A rational local energy for a quartic potential on the line

(a) A particle on the line has H = −d²/dx² + V with V = x⁴/4 + x² + |x|/4 (ħ²/2m = 1). E₀ is its lowest energy among odd states. Bound E₀ by Barta's inequality, with a polynomial factor in the positive function, and by a trial state.
(b) As in (a), with V = x⁴/4 + x² + |x|/2.
(c) As in (a), with V = x⁴/4 + x² + 4|x|.

Bounds are rounded outwards (lower ones down, upper ones up). Gaps and percentages come from the rounded numbers as printed.

(a) Writing ψ = xf(|x|) makes f a radial function in 3 dimensions, with ∇²f = f″ + 2f′/x and weight x². Below, x stands for |x|.

If f > 0 and U = Hf/f, the energy of any gf is ∫f²(g′² + Ug²) with the same weight, so E₀ ≥ inf U.

Take f = φ = e^(−x). Then
  f′/φ = −1
  ∇²f/φ = 1 − 2/x
  U = x⁴/4 + x² + x/4 − 1 + 2/x
  x(U − 9/4) = x⁵/4 + x³ + x²/4 − 13x/4 + 2 = (x − 1)²(x³/4 + x²/2 + 7x/4 + 1) + (9/4)(x − 2/3)² ≥ 0
so E₀ ≥ 9/4 = 2.25.

Take f = (1 + 2x)φ with φ = e^(−2x). Then
  f′/φ = −4x
  ∇²f/φ = 8x − 12
  U = (x⁵/2 + x⁴/4 + 2x³ + 3x²/2 − 31x/4 + 12)/(1 + 2x)
  (2x + 1)(U − 11/4) = x⁵/2 + x⁴/4 + 2x³ + 3x²/2 − 53x/4 + 37/4 = (x − 1)²(x³/2 + 5x²/4 + 4x + 29/4) + (x − 11/8)² + 7/64 ≥ 0
so E₀ ≥ 11/4 = 2.75.

Take f = (1 + x + 17x²/4)φ with φ = e^(−11x/4). Then
  f′/φ = −187x²/16 + 23x/4 − 7/4
  ∇²f/φ = 2057x²/64 − 1001x/16 + 353/16 − 7/(2x)
  U = (17x⁶/16 + x⁵/4 + 9x⁴/2 + 33x³/16 − 1977x²/64 + 1005x/16 − 353/16 + 7/(2x))/(1 + x + 17x²/4)
  x(17x² + 4x + 4)(U − 53/16) = 17x⁷/4 + x⁶ + 18x⁵ + 33x⁴/4 − 1439x³/8 + 238x² − 203x/2 + 14 = (x − 1/3)²[x(x − 1)²(17x²/4 + 37x/3 + 81/2) + (9707/108)(x − 7/6)² + 271x/216 + 3229/3888] + (1/2)(x − 3/4)² + 139x/5832 + 29/864 ≥ 0
so E₀ ≥ 53/16 > 3.312.

Upper bound. The mean energy of any trial state is at least E₀. The state f = e^(−a²x²/2) has ⟨xⁿ⁺²⟩/⟨xⁿ⟩ = (n + 3)/(2a²) and ⟨x⟩ = 2/(√π·a), and kinetic energy 3a²/2. So ⟨H⟩ = 3a²/2 + 15/(16a⁴) + 3/(2a²) + 1/(2√π·a), which has a minimum near a = 1.19, and a = 6/5 gives E₀ ≤ 54/25 + 3125/6912 + 25/24 + 5/(12√π) < 3.889.

So 3.312 ≤ E₀ ≤ 3.889, a gap of 15% of the height above the bottom of the well. Numerically (uncertified) E₀ ≈ 3.8802. On the same scale the lower bounds 2.250, 2.750 and 3.312 miss it by 42%, 29% and 15%, and the upper by 0.23%.

(b) Take f = φ = e^(−x). Then
  f′/φ = −1
  ∇²f/φ = 1 − 2/x
  U = x⁴/4 + x² + x/2 − 1 + 2/x
  x(U − 5/2) = x⁵/4 + x³ + x²/2 − 7x/2 + 2 = x(x − 1)²(x²/4 + x/2 + 7/4) + (7/2)(x − 3/4)² + 1/32 ≥ 0
so E₀ ≥ 5/2 = 2.5.

Take f = (1 + 2x)φ with φ = e^(−2x). Then
  f′/φ = −4x
  ∇²f/φ = 8x − 12
  U = (x⁵/2 + x⁴/4 + 2x³ + 2x² − 15x/2 + 12)/(1 + 2x)
  (2x + 1)(U − 3) = x⁵/2 + x⁴/4 + 2x³ + 2x² − 27x/2 + 9 = (x − 1)²(x³/2 + 5x²/4 + 4x + 35/4) + 1/4 ≥ 0
so E₀ ≥ 3.

Upper bound, from the last function. Averaging over the normalized φ², ⟨xⁿ⁺¹⟩/⟨xⁿ⟩ = (n + 3)/4, so ⟨x⟩ = 3/4, ⟨x²⟩ = 3/4, ⟨x³⟩ = 15/16, ⟨x⁴⟩ = 45/32, ⟨x⁵⟩ = 315/128 and ⟨x⁶⟩ = 315/64. Then
  norm = ⟨4x² + 4x + 1⟩ = 3 + 3 + 1 = 7
  kinetic = ⟨16x²⟩ = 12
  potential = ⟨x⁶ + x⁵ + 17x⁴/4 + 6x³ + 3x² + x/2⟩ = 315/64 + 315/128 + 765/128 + 45/8 + 9/4 + 3/8 = 1383/64
and E₀ ≤ (12 + 1383/64)/7 = 2151/448 < 4.81.

So 3.00 ≤ E₀ ≤ 4.81, a gap of 44% of the height above the bottom of the well. Numerically (uncertified) E₀ ≈ 4.118. On the same scale the lower bounds 2.50 and 3.00 miss it by 39% and 27%, and the upper by 17%.

(c) Take f = φ = e^(−x). Then
  f′/φ = −1
  ∇²f/φ = 1 − 2/x
  U = x⁴/4 + x² + 4x − 1 + 2/x
  x(U − 5) = x⁵/4 + x³ + 4x² − 6x + 2 = (x − 2/3)²(x³/4 + x²/3 + 4x/3 + 287/78) + (1369/702)(x − 16/37)² ≥ 0
so E₀ ≥ 5.

Take f = (1 + 2x)φ with φ = e^(−2x). Then
  f′/φ = −4x
  ∇²f/φ = 8x − 12
  U = (x⁵/2 + x⁴/4 + 2x³ + 9x² − 4x + 12)/(1 + 2x)
  (2x + 1)(U − 6) = x⁵/2 + x⁴/4 + 2x³ + 9x² − 16x + 6 = (x − 2/3)²(x³/2 + 11x²/12 + 3x + 54/5) + (242/135)(x − 9/11)² ≥ 0
so E₀ ≥ 6.

Take f = (1 + 12x/5 + 26x²/5)φ with φ = e^(−16x/5). Then
  f′/φ = −416x²/25 + 68x/25 − 4/5
  ∇²f/φ = 6656x²/125 − 9408x/125 + 268/25 − 8/(5x)
  U = (13x⁶/10 + 3x⁵/5 + 109x⁴/20 + 116x³/5 − 5331x²/125 + 9908x/125 − 268/25 + 8/(5x))/(1 + 12x/5 + 26x²/5)
  x(26x² + 12x + 5)(U − 53/8) = 13x⁷/2 + 3x⁶ + 109x⁵/4 + 116x⁴ − 38549x³/100 + 15841x²/50 − 3469x/40 + 8 = (x − 1/5)²[(x − 4/5)²(13x³/2 + 16x² + 5067x/100 + 703/10) + 128(x − 1)² + 237x/625 + 1439/3125] + 4(x − 1/2)² + 10359x/125000 + 4836/78125 ≥ 0
so E₀ ≥ 53/8 = 6.625.

Upper bound. The mean energy of any trial state is at least E₀. The state f = e^(−a²x²/2) has ⟨xⁿ⁺²⟩/⟨xⁿ⟩ = (n + 3)/(2a²) and ⟨x⟩ = 2/(√π·a), and kinetic energy 3a²/2. So ⟨H⟩ = 3a²/2 + 15/(16a⁴) + 3/(2a²) + 8/(√π·a), which has a minimum near a = 1.39, and a = 7/5 gives E₀ ≤ 147/50 + 9375/38416 + 75/98 + 40/(7√π) < 7.1733.

So 6.6250 ≤ E₀ ≤ 7.1733, a gap of 7.6% of the height above the bottom of the well. Numerically (uncertified) E₀ ≈ 7.17075. On the same scale the lower bounds 5.0000, 6.0000 and 6.6250 miss it by 30%, 16% and 7.6%, and the upper by 0.036%.